A wire network of seven cells at flux 1/8 per square

1 · · · ·
2 3 4 4 4
5 5 6 4 4
7 · · · ·

Equal digits mark the unit squares of one cell, and thin wires follow the cells' outlines. With f = 1/8 flux quanta per square, bound the lowest eigenvalue λ of (−i d/ds − a)², where a is the vector potential along a wire and junctions are Kirchhoff. In a superconductor, λ sets the Little–Parks shift of Tc.

Bounds are rounded outwards (lower ones down, upper ones up). Percentages come from the printed bounds.

From the picture's lower left corner, the junctions are at A(0, 3), B(1, 3), C(2, 3), D(0, 2), E(1, 2), F(2, 2), G(0, 1), H(1, 1), I(2, 1), J(3, 1). A ring of length P whose flux is δ from an integer costs at least (2πδ/P)². Share out each wire's kinetic energy among rings:

cells enclosed | wires | P | flux | level | share | share×level ≥
1 | AB AB′ | 4 | 1/8 | π²/256 | 1/5 | 0.0077
3 | BC BE CF EF | 4 | 1/8 | π²/256 | 1/10 | 0.0038
4 | CF CJ FJ | 10 | 5/8 | 9π²/1600 | 3/5 | 0.0333
6 | FI FJ IJ | 4 | 1/8 | π²/256 | 1/10 | 0.0038
7 | GH GH′ | 4 | 1/8 | π²/256 | 1/10 | 0.0038
1, 2 | AB′ AD BE DE | 6 | 1/4 | π²/144 | 3/10 | 0.0205
4, 6 | CF CJ FI IJ | 10 | 3/4 | π²/400 | 1/10 | 0.0024
1, 2, 5 | AB′ AD BE DG EF FI GH HI | 10 | 1/2 | π²/100 | 1/10 | 0.0098
2, 3, 5 | AB AD BC CF DG FI GH HI | 8 | 1/2 | π²/64 | 1/5 | 0.0308
2, 5, 7 | AB AD BE DG EF FI GH′ HI | 10 | 1/2 | π²/100 | 1/10 | 0.0098
5, 6, 7 | DE DG EF FJ GH′ HI IJ | 10 | 1/2 | π²/100 | 3/10 | 0.0296
1, 2, 3, 4, 5, 6, 7 | AB′ AD BC CJ DG GH′ HI IJ | 18 | 3/2 | π²/324 | 3/10 | 0.0091

No wire's shares may exceed 1 in all, and each wire collects share×level from every ring through it. The phase θ is for later.

wire | cells beside it | ℓ | θ = 2πf∫x dy | share used | cost per probability
AB | 1, 2 | 1 | 0 | 1/2 | 0.0077 + 0.0308 + 0.0098 = 0.0483
AB′ | 1 | 3 | −π/4 | 9/10 | 0.0077 + 0.0205 + 0.0098 + 0.0091 = 0.0471
AD | 2 | 1 | 0 | 1 | 0.0205 + 0.0098 + 0.0308 + 0.0098 + 0.0091 = 0.0800
BC | 3 | 1 | 0 | 3/5 | 0.0038 + 0.0308 + 0.0091 = 0.0437
BE | 2, 3 | 1 | −π/4 | 3/5 | 0.0038 + 0.0205 + 0.0098 + 0.0098 = 0.0439
CF | 3, 4 | 1 | −π/2 | 1 | 0.0038 + 0.0333 + 0.0024 + 0.0308 = 0.0703
CJ | 4 | 7 | −5π/2 | 1 | 0.0333 + 0.0024 + 0.0091 = 0.0448
DE | 2, 5 | 1 | 0 | 3/5 | 0.0205 + 0.0296 = 0.0501
DG | 5 | 1 | 0 | 1 | 0.0098 + 0.0308 + 0.0098 + 0.0296 + 0.0091 = 0.0891
EF | 3, 5 | 1 | 0 | 3/5 | 0.0038 + 0.0098 + 0.0098 + 0.0296 = 0.0530
FI | 5, 6 | 1 | −π/2 | 3/5 | 0.0038 + 0.0024 + 0.0098 + 0.0308 + 0.0098 = 0.0566
FJ | 4, 6 | 2 | −3π/4 | 1 | 0.0333 + 0.0038 + 0.0296 = 0.0667
GH | 5, 7 | 1 | 0 | 2/5 | 0.0038 + 0.0098 + 0.0308 = 0.0444
GH′ | 7 | 3 | π/4 | 4/5 | 0.0038 + 0.0098 + 0.0296 + 0.0091 = 0.0523
HI | 5 | 1 | 0 | 1 | 0.0098 + 0.0308 + 0.0098 + 0.0296 + 0.0091 = 0.0891
IJ | 6 | 1 | 0 | 4/5 | 0.0038 + 0.0024 + 0.0296 + 0.0091 = 0.0449

The cheapest wire bounds the whole, so λ ≥ 0.0437, set by BC. From above, London's trial state has constant modulus. If its phase winds (0, 0, 0, 1, 0, 0, 0) times around the cells, its loop currents 2πj obey Kirchhoff's equations, with lengths as resistances and winding − flux as the source:

4j₁ − j₂ = −1/8
−j₁ + 4j₂ − j₃ − j₅ = −1/8
−j₂ + 4j₃ − j₄ − j₅ = −1/8
−j₃ + 10j₄ − 2j₆ = 1 − 5/8
−j₂ − j₃ + 6j₅ − j₆ − j₇ = −1/4
−2j₄ − j₅ + 4j₆ = −1/8
−j₅ + 4j₇ = −1/8

Thus j ≈ (−0.05151, −0.08105, −0.06618, 0.02284, −0.08151, −0.04021, −0.05163), and Σj×(right side) ≈ 0.065265. Times 4π², over the total length 27, this gives λ ≤ 0.09543. The windings (0, 0, 0, 1, 1, 0, 0) give the next-lowest value, 0.1667.

Solving on each wire gives an exact count. The levels below k² number Σ⌊kℓ/π⌋ plus the negative pivots of the Hermitian matrix with diagonal Σ cot kℓ and off-diagonals −Σexp(iθ)/sin kℓ.

Here every kℓ is below π, so only the pivots count.

k | pivots, A to J | count
0.2855 | 7.68, 8.35, 4.85, 7.87, 5.88, 5.70, 4.99, 3.47, 5.37, 0.0026 | 0
0.2856 | 7.68, 8.35, 4.85, 7.87, 5.88, 5.69, 4.99, 3.47, 5.37, −0.0023 | 1

The count gives 0.081510 ≤ λ ≤ 0.081568. The rings reach 54% of that upper bound, and London's exceeds it by 17%.

The three methods at this and other fields:

flux f | rings' bound, best shares | λ | London's bound | windings
1/20 | 0.0173 | 0.0304 to 0.0305 | 0.0319 | (0, 0, 0, 0, 0, 0, 0)
1/10 | 0.0465 | 0.0767 to 0.0768 | 0.0786 | (0, 0, 0, 1, 0, 0, 0)
1/8 | 0.0461 | 0.081510 to 0.081568 | 0.0955 | (0, 0, 0, 1, 0, 0, 0)
1/5 | 0.0371 | 0.0847 to 0.0848 | 0.134 | (0, 0, 0, 1, 1, 0, 0)
3/10 | 0.0775 | 0.120 to 0.121 | 0.227 | (0, 0, 0, 2, 1, 0, 0)
2/5 | 0.0556 | 0.120 to 0.121 | 0.314 | (0, 1, 0, 2, 1, 0, 0)
1/2 | 0.0945 | 0.126 to 0.127 | 0.396 | (0, 1, 0, 3, 1, 0, 1)